From DQ towards DQG, one inequality at a time: 1-azabutadiene (H₂CCHCHNH), (8e, 8o)

The model geometry is planar Cs, with these bond lengths in Å: C1–C2 1.33; C2–C3 1.46; C3–N 1.26; C1–H1 1.08; C1–H2 1.08; C2–H3 1.08; C3–H4 1.09; N–H5 1.02. Angles: C3–C2–C1 123°, N–C3–C2 128°, H3–C2–C1 121°, H1–C1–C2 122°, H2–C1–C2 121°, H4–C3–C2 116°, H5–N–C3 114°. Dihedrals: N–C3–C2–C1 180°, C3–C2–C1–H1 180°, H5–N–C3–C2 0°. H is the Coulomb Hamiltonian of 8 electrons in the 8 natural orbitals of a ¹A′ CASSCF/cc-pVDZ solution, with 11 inner orbitals (11 a′) kept full. This finite model is defined by its integrals in double precision, and its lower bounds say nothing about the continuum.

Orbitals (Cs labels; main atomic weights):
1 (a′): σ(C1–C2); C2 2p 32%, C1 2s 26%, C1 2p 22%
2 (a′): σ(C1–H1); C1 2p 51%, H1 1s 36%
3 (a″): π(C–C, C–N); C2 2p 38%, C1 2p 26%, C3 2p 23%
4 (a″): π(C1–C2, C3–N); N 2p 43%, C1 2p 23%, C3 2p 22%
5 (a″): π*(C1–C2, C3–N); N 2p 33%, C3 2p 28%, C1 2p 27%
6 (a″): π*(C–C, C–N); C2 2p 38%, C3 2p 26%, C1 2p 24%
7 (a′): σ*(C1–H1); H1 1s 41%, C1 2s 32%
8 (a′): σ*(C1–C2); C1 2p 40%, C2 2p 19%, C2 2s 19%

The determinant Φ with occupations |22220000⟩ lies at −170.9335 hartree. E is H's lowest singlet eigenvalue, in millihartree (mEh) from there, and −E will be called the correlation energy. Starting from the DQ lower bound, how much does each short violated inequality of type G buy?

Energy bounds are rounded outwards (lower ones down, upper ones up). The gaps and percentages that follow come from the printed numbers.

⟨H⟩ is linear in the one- and two-electron density matrices (the moments), so its minimum under conditions that every state obeys is a lower bound, here certified in interval arithmetic. The minimizing moments are called the optimum. With annihilators a, occupations n = a†a and their total N, ⟨B†B⟩ ≥ 0 for any linear combination B of monomials aa (D), a†a† (Q) or a†a (G). The moments are spin-invariant, and obey the sum rules ⟨X(N − 8)⟩ = ⟨XS_z⟩ = 0 for X = 1 or a†a.

Full CI (900 ¹A′ functions) gives a state Ψ with the leading weights |22220000⟩ 0.907, |22202000⟩ 0.027, |22111100⟩ 0.025, |22022000⟩ 0.0059, |22020200⟩ 0.0051, |22200200⟩ 0.0035 and occupations 1.984, 1.980, 1.940, 1.903, 0.103, 0.054, 0.019, 0.016. Ψ proves E ≤ −106.27 and is numerically exact, so a lower bound's gap to that is its own slack. DQ gives E ≥ −748.7, a gap of 605% of the correlation energy, and DQG gives E ≥ −114.04 (7.3%, in 0.4 s). Each step below finds a few monomials that expose a violation in the last optimum, imposes the condition on all their combinations (a small block of its matrix), and minimizes again. Progress is given as a share of the way from DQ to DQG. Moments are uncertified, and those of the DQ optimum include the occupations 1.399, 1.155, 1.290, 1.154, 0.857, 0.699, 0.818, 0.629.

Step 1. The optimum violates G on orbitals 2 [σ(C1–H1)], 4 [π(C1–C2, C3–N)] and 8 [σ*(C1–C2)]. Take B₁ = a†₄↑a₂↓ and B₂ = a†₄↑a₈↓.
rounded mean of | Ψ | DQ
B₁†B₁ = n₂↓(1−n₄↑) = n₂↓ − n₂↓n₄↑ | 0.048 | 0.145
B₂†B₂ = (1−n₄↑)n₈↓ = n₈↓ − n₄↑n₈↓ | 0.001 | −0.047
B₁†B₂ = (1 − n₄↑)a†₂↓a₈↓ | 0.000 | −0.254
The last column's −0.047 for B₂ is already impossible, and the cross term makes it worse. For B = B₁ + B₂, ⟨B†B⟩ = 0.145 − 0.047 − 2×0.254 = −0.410, against 0.049 in Ψ. Then E ≥ −748.6, up by 0.1, and 0.02% of the way.

Step 2. The optimum violates G on orbitals 1 [σ(C1–C2)], 4 [π(C1–C2, C3–N)], 5 [π*(C1–C2, C3–N)] and 8 [σ*(C1–C2)]. Take B₁ = a†₈↑a₄↓, B₂ = a†₁↑a₅↓ and B₃ = a†₁↑a₄↓.
rounded mean of | Ψ | after step 1
B₁†B₁ = n₄↓(1−n₈↑) = n₄↓ − n₄↓n₈↑ | 0.945 | 0.331
B₂†B₂ = (1−n₁↑)n₅↓ = n₅↓ − n₁↑n₅↓ | 0.002 | 0.087
B₃†B₃ = (1−n₁↑)n₄↓ = n₄↓ − n₁↑n₄↓ | 0.006 | 0.080
B₁†B₂ = a†₄↓a₈↑a†₁↑a₅↓ = a†₁↑a†₄↓a₈↑a₅↓ | 0.012 | 0.239
B₁†B₃ = −n₄↓a†₁↑a₈↑ | 0.000 | −0.220
B₂†B₃ = (1 − n₁↑)a†₅↓a₄↓ | 0.000 | 0.095
For B = B₁ − B₂ + B₃, the last column gives ⟨B†B⟩ = 0.331 + 0.087 + 0.080 − 2×0.239 − 2×0.220 − 2×0.095 = −0.610, against 0.929 in Ψ. Then E ≥ −746.1, up by 2.5, and 0.4% of the way.

Step 3. The optimum violates G on orbitals 2 [σ(C1–H1)], 3 [π(C–C, C–N)], 5 [π*(C1–C2, C3–N)], 6 [π*(C–C, C–N)] and 7 [σ*(C1–H1)]. Take B₁ = a†₂↑a₃↓, B₂ = a†₂↑a₅↓ and B₃ = a†₇↑a₆↓.
rounded mean of | Ψ | after step 2
B₁†B₁ = (1−n₂↑)n₃↓ = n₃↓ − n₂↑n₃↓ | 0.009 | 0.192
B₂†B₂ = (1−n₂↑)n₅↓ = n₅↓ − n₂↑n₅↓ | 0.001 | 0.117
B₃†B₃ = n₆↓(1−n₇↑) = n₆↓ − n₆↓n₇↑ | 0.026 | 0.040
B₁†B₂ = (1 − n₂↑)a†₃↓a₅↓ | 0.000 | −0.191
B₁†B₃ = a†₃↓a₂↑a†₇↑a₆↓ = a†₃↓a†₇↑a₆↓a₂↑ | 0.000 | 0.109
B₂†B₃ = a†₅↓a₂↑a†₇↑a₆↓ = a†₅↓a†₇↑a₆↓a₂↑ | 0.000 | 0.111
For B = B₁ + B₂ − B₃, the last column gives ⟨B†B⟩ = 0.192 + 0.117 + 0.040 − 2×0.191 − 2×0.109 − 2×0.111 = −0.473, against 0.036 in Ψ. Then E ≥ −743.5, up by 2.6, and 0.8% of the way.

Step 4. The optimum violates G on orbitals 2 [σ(C1–H1)], 4 [π(C1–C2, C3–N)], 5 [π*(C1–C2, C3–N)] and 8 [σ*(C1–C2)]. Take B₁ = a†₄↑a₈↓, B₂ = a†₄↑a₂↓ and B₃ = a†₅↑a₈↓.
rounded mean of | Ψ | after step 3
B₁†B₁ = (1−n₄↑)n₈↓ = n₈↓ − n₄↑n₈↓ | 0.001 | 0.150
B₂†B₂ = n₂↓(1−n₄↑) = n₂↓ − n₂↓n₄↑ | 0.048 | 0.138
B₃†B₃ = (1−n₅↑)n₈↓ = n₈↓ − n₅↑n₈↓ | 0.007 | 0.086
B₁†B₂ = (1 − n₄↑)a†₈↓a₂↓ | 0.000 | −0.144
B₁†B₃ = −n₈↓a†₅↑a₄↑ | 0.000 | 0.157
B₂†B₃ = a†₂↓a₄↑a†₅↑a₈↓ = a†₂↓a†₅↑a₈↓a₄↑ | −0.002 | 0.122
For B = B₁ + B₂ − B₃, the last column gives ⟨B†B⟩ = 0.150 + 0.138 + 0.086 − 2×0.144 − 2×0.157 − 2×0.122 = −0.472, against 0.060 in Ψ. Then E ≥ −740.5, up by 3.0, and 1.3% of the way.

Step 5. The optimum violates G on orbitals 1 [σ(C1–C2)], 3 [π(C–C, C–N)], 4 [π(C1–C2, C3–N)], 5 [π*(C1–C2, C3–N)], 7 [σ*(C1–H1)] and 8 [σ*(C1–C2)]. Take B₁ = a†₄↑a₁↓, B₂ = a†₅↑a₈↓ and B₃ = a†₃↑a₇↓.
rounded mean of | Ψ | after step 4
B₁†B₁ = n₁↓(1−n₄↑) = n₁↓ − n₁↓n₄↑ | 0.047 | 0.249
B₂†B₂ = (1−n₅↑)n₈↓ = n₈↓ − n₅↑n₈↓ | 0.007 | 0.114
B₃†B₃ = (1−n₃↑)n₇↓ = n₇↓ − n₃↑n₇↓ | 0.001 | 0.101
B₁†B₂ = a†₁↓a₄↑a†₅↑a₈↓ = a†₁↓a†₅↑a₈↓a₄↑ | −0.001 | 0.117
B₁†B₃ = a†₁↓a₄↑a†₃↑a₇↓ = a†₁↓a†₃↑a₇↓a₄↑ | 0.000 | 0.177
B₂†B₃ = a†₈↓a₅↑a†₃↑a₇↓ = −a†₃↑a†₈↓a₇↓a₅↑ | 0.000 | −0.149
For B = B₁ − B₂ − B₃, the last column gives ⟨B†B⟩ = 0.249 + 0.114 + 0.101 − 2×0.117 − 2×0.177 − 2×0.149 = −0.422, against 0.057 in Ψ. Then E ≥ −736.8, up by 3.7, and 1.9% of the way.

Step 6. The optimum violates G on orbitals 4 [π(C1–C2, C3–N)], 6 [π*(C–C, C–N)] and 7 [σ*(C1–H1)]. Take B₁ = a†₆↑a₇↓ and B₂ = a†₄↑a₇↓.
rounded mean of | Ψ | after step 5
B₁†B₁ = (1−n₆↑)n₇↓ = n₇↓ − n₆↑n₇↓ | 0.008 | 0.117
B₂†B₂ = (1−n₄↑)n₇↓ = n₇↓ − n₄↑n₇↓ | 0.001 | 0.113
B₁†B₂ = −n₇↓a†₄↑a₆↑ | 0.000 | 0.238
In the last column the cross term's size exceeds the Cauchy–Schwarz limit √(0.117×0.113) = 0.115. For B = B₁ − B₂, ⟨B†B⟩ = 0.117 + 0.113 − 2×0.238 = −0.246, against 0.009 in Ψ. Then E ≥ −736.0, up by 0.8, and 2.0% of the way.

Step 7. The optimum violates G on orbitals 1 [σ(C1–C2)], 2 [σ(C1–H1)], 7 [σ*(C1–H1)] and 8 [σ*(C1–C2)]. Take B₁ = a†₁↑a₈↑, B₂ = a†₇↑a₈↑ and B₃ = a†₁↑a₂↑.
rounded mean of | Ψ | after step 6
B₁†B₁ = (1−n₁↑)n₈↑ = n₈↑ − n₁↑n₈↑ | 0.003 | 0.203
B₂†B₂ = (1−n₇↑)n₈↑ = n₈↑ − n₇↑n₈↑ | 0.008 | 0.129
B₃†B₃ = (1−n₁↑)n₂↑ = n₂↑ − n₁↑n₂↑ | 0.008 | 0.087
B₁†B₂ = −n₈↑a†₇↑a₁↑ | 0.000 | −0.149
B₁†B₃ = (1 − n₁↑)a†₈↑a₂↑ | 0.000 | 0.145
B₂†B₃ = a†₈↑a₇↑a†₁↑a₂↑ = a†₁↑a†₈↑a₇↑a₂↑ | 0.004 | 0.132
For B = B₁ + B₂ − B₃, the last column gives ⟨B†B⟩ = 0.203 + 0.129 + 0.087 − 2×0.149 − 2×0.145 − 2×0.132 = −0.433, against 0.011 in Ψ. Then E ≥ −714.2, up by 21.8, and 5.4% of the way.

Step 8. The optimum violates G on orbitals 1 [σ(C1–C2)], 5 [π*(C1–C2, C3–N)], 6 [π*(C–C, C–N)] and 7 [σ*(C1–H1)]. Take B₁ = a†₇↑a₆↓ and B₂ = a†₁↑a₅↓.
rounded mean of | Ψ | after step 7
B₁†B₁ = n₆↓(1−n₇↑) = n₆↓ − n₆↓n₇↑ | 0.026 | 0.108
B₂†B₂ = (1−n₁↑)n₅↓ = n₅↓ − n₁↑n₅↓ | 0.002 | 0.060
B₁†B₂ = a†₆↓a₇↑a†₁↑a₅↓ = a†₁↑a†₆↓a₇↑a₅↓ | 0.000 | −0.158
In the last column the cross term's size exceeds the Cauchy–Schwarz limit √(0.108×0.060) = 0.080. For B = B₁ + B₂, ⟨B†B⟩ = 0.108 + 0.060 − 2×0.158 = −0.148, against 0.028 in Ψ. Then E ≥ −713.3, up by 0.9, and 5.6% of the way.

Step 9. The optimum violates G on orbitals 5 [π*(C1–C2, C3–N)], 6 [π*(C–C, C–N)] and 8 [σ*(C1–C2)]. Take B₁ = a†₅↑a₈↓ and B₂ = a†₆↑a₈↓.
rounded mean of | Ψ | after step 8
B₁†B₁ = (1−n₅↑)n₈↓ = n₈↓ − n₅↑n₈↓ | 0.007 | 0.096
B₂†B₂ = (1−n₆↑)n₈↓ = n₈↓ − n₆↑n₈↓ | 0.006 | 0.045
B₁†B₂ = −n₈↓a†₆↑a₅↑ | −0.001 | 0.139
In the last column the cross term's size exceeds the Cauchy–Schwarz limit √(0.096×0.045) = 0.066. For B = B₁ − B₂, ⟨B†B⟩ = 0.096 + 0.045 − 2×0.139 = −0.137, against 0.015 in Ψ. Then E ≥ −712.9, up by 0.4, and 5.6% of the way.

Step 10. The optimum violates G on orbitals 1 [σ(C1–C2)], 2 [σ(C1–H1)], 7 [σ*(C1–H1)] and 8 [σ*(C1–C2)]. Take B₁ = a†₈↑a₇↓, B₂ = a†₁↑a₂↓ and B₃ = a†₁↑a₇↓.
rounded mean of | Ψ | after step 9
B₁†B₁ = n₇↓(1−n₈↑) = n₇↓ − n₇↓n₈↑ | 0.008 | 0.282
B₂†B₂ = (1−n₁↑)n₂↓ = n₂↓ − n₁↑n₂↓ | 0.006 | 0.144
B₃†B₃ = (1−n₁↑)n₇↓ = n₇↓ − n₁↑n₇↓ | 0.003 | 0.120
B₁†B₂ = a†₇↓a₈↑a†₁↑a₂↓ = a†₁↑a†₇↓a₈↑a₂↓ | −0.001 | −0.160
B₁†B₃ = −n₇↓a†₁↑a₈↑ | 0.000 | 0.180
B₂†B₃ = (1 − n₁↑)a†₂↓a₇↓ | 0.000 | 0.102
For B = B₁ + B₂ − B₃, the last column gives ⟨B†B⟩ = 0.282 + 0.144 + 0.120 − 2×0.160 − 2×0.180 − 2×0.102 = −0.338, against 0.015 in Ψ. Then E ≥ −706.5, up by 6.4, and 6.6% of the way.

Some later steps, taken in the same way:
step | type | the block's lowest eigenvalue | E ≥ | of the way | gap over −E
15 | G | −0.11 | −699.2 | 7.8% | 558%
20 | G | −0.11 | −686.6 | 9.8% | 546%
30 | G | −0.075 | −671.6 | 12% | 532%
40 | G | −0.045 | −663.0 | 14% | 524%

At step 10, withdrawing the block of step 1, 2, 3, 4, 5, 6, 7, 8, 9 or 10 would cost under 0.1, 0.3, 9.2, 3.3, 7.2, 1.6, 16.4, 1.5, 0.1 or 6.4 mEh. After step 40, the whole matrix still has an eigenvalue of −2.3 in G.